Enclosing the natural occupation numbers of SeH

SeH has a bond of 1.47 Å, with z pointing from Se to H. Ĥ is the Coulomb Hamiltonian of 7 electrons (28 more are frozen) in 9 orbitals: 7σ² 8σ² 4π³ of Hartree–Fock (ROHF) in cc-pVTZ, and the 5 virtual combinations with the largest summed exchange integrals with them. Its rounded integrals define a finite-basis problem, not the continuum one. Energies are in mEh, with totals counted from E(ROHF) = −2400.450 Eh. The spin-averaged Fock levels are 7σ −890 (84% on Se), 8σ −512 (66% on Se), 4π −363/−210, 9σ 608, 5π 925/929 and 2δ 954. Percentages are uncertified weights of orbitals on atoms and, below, of vectors in excitations i → a of the ROHF determinant (only the largest are listed).

ψ is the lowest of 1512 ²B₂ states (in C₂v), and n₁ ≥ … ≥ n₉ are the eigenvalues of its spin-summed one-electron density matrix. Given sharp floors L under its energy and β under the next level, bound them from the energies E and occupations of trial states φ: configuration interaction truncated by excitation rank. Bounds are rounded outwards. Widths are taken from the printed bounds; other table entries, intermediate steps and diagnostics use unrounded values.

As an exception, sums of occupations come from their rounded bounds. The margin (±) from Weyl's inequality is rounded up.

The second ²B₂ level (93% 8σ → 9σ), rounded down, is β = 622. A verified Cholesky factorization of Ĥ − β plus a rank-one term proves that only ψ lies below it (this step needs the whole matrix, and is not timed below). A converged Temple bound gives L ≈ −63.46247. By Eckart, the angle between φ and ψ has sin²θ ≤ (E − L)/(β − L). Half of any orbital's occupation is a probability, sin²α, and no measurement separates two states by more than their angle, so α moves by at most θ. By min–max this holds for each n_k.

CISD lies 1.6203 above L, so θ ≤ arcsin √(1.6203/685.462) ≈ 0.04864. Its n₅ = 0.0181 has α = 0.0952, so ψ's lies between 2 sin²(0.0952 − θ) and 2 sin²(0.0952 + θ), in [0.004, 0.042]. Its n₃ = 1.9780 has α = 1.4656, so ψ's lies between 2 sin²(1.4656 − θ) and 2 sin²(1.4656 + θ), in [1.953, 1.994]. Weyl's inequality with the trace distance gives only n₅ = 0.0181 ± 0.0973, which does not even prove it positive. The last column divides by the uncertified true n₅ = 0.0194.
φ | dimension | ms to find φ | E − L | θ ≤ | true θ (uncertified) | n₃ of φ | of ψ | n₅ of φ | of ψ | width/n₅
ROHF | 1 | <0.1 | 63.5 | 0.310 | 0.18 | 2 | [1.814, 2] | 0 | [0, 0.186] | 9.6
CIS | 12 | 0.3 | 56.4 | 0.292 | 0.17 | 1.9953 | [1.778, 2] | 0.0047 | [0, 0.222] | 11
CISD | 105 | 1 | 1.62 | 0.0487 | 0.022 | 1.9780 | [1.953, 1.994] | 0.0181 | [0.004, 0.042] | 2.0
CISDT | 447 | 25 | 0.691 | 0.0318 | 0.013 | 1.9771 | [1.961, 1.989] | 0.0188 | [0.008, 0.034] | 1.3
CISDTQ | 1002 | 140 | 0.0103 | 0.00389 | 0.0014 | 1.9763 | [1.9745, 1.9780] | 0.0194 | [0.0179, 0.0210] | 0.16
CISDTQ5 | 1389 | 410 | 0.00106 | 0.00125 | 0.00040 | 1.9763 | [1.9757, 1.9769] | 0.0194 | [0.01895, 0.01994] | 0.051

With CISDTQ5's θ ≤ 0.00125:
occupation | φ's natural orbital | in φ | α | in ψ
n₁ | 100% 7σ | 1.9878 | 1.4926 | [1.98739, 1.98817]
n₂ | 100% 4π | 1.9824 | 1.4769 | [1.98193, 1.98287]
n₃ | 100% 8σ | 1.9763 | 1.4617 | [1.9757, 1.9769]
n₄ | 100% 4π | 0.9993 | 0.7851 | [0.9968, 1.0019]
n₅ | 100% 9σ | 0.0194 | 0.0988 | [0.01895, 0.01994]
n₆ | 100% 2δ | 0.0093 | 0.0682 | [0.00895, 0.00963]
n₇ | 100% 2δ | 0.0092 | 0.0679 | [0.00886, 0.00954]
n₈ | 100% 5π | 0.0089 | 0.0667 | [0.00854, 0.00921]
n₉ | 100% 5π | 0.0074 | 0.0608 | [0.00708, 0.00770]

The weak occupations, from n₅ on, add up to [0.0523, 0.0561], while 7 less the others gives [0.0501, 0.0582]. Between 0.02 and 1.98, a common rule for choosing active orbitals, lie n₃ to n₄, and provably no others. Lowering L by 0.1 would widen n₅ to [0.0149, 0.0245], by 1 to [0.007, 0.038] and by 10 to [0, 0.095].

Varying Se–H, with new orbitals, CISDTQ5 gives:
Se–H | E − L | β − L | θ ≤ | n₃ of φ | of ψ | n₅ of φ | of ψ
1.30 Å | 0.000849 | 847 | 0.00101 | 1.9800 (8σ) | [1.97957, 1.98037] | 0.0148 (9σ) | [0.01448, 0.01517]
1.47 Å | 0.00106 | 685 | 0.00125 | 1.9763 (8σ) | [1.9757, 1.9769] | 0.0194 (9σ) | [0.01895, 0.01994]
1.70 Å | 0.00135 | 515 | 0.00162 | 1.9692 (8σ) | [1.9683, 1.9700] | 0.0285 (9σ) | [0.0277, 0.0294]
2.00 Å | 0.00180 | 361 | 0.00224 | 1.9530 (8σ) | [1.9516, 1.9544] | 0.0474 (9σ) | [0.0460, 0.0488]
2.40 Å | 0.00269 | 238 | 0.00337 | 1.9149 (8σ) | [1.9121, 1.9176] | 0.0881 (9σ) | [0.0853, 0.0909]

So n₅ rises at each step from 1.30 Å to 2.40 Å.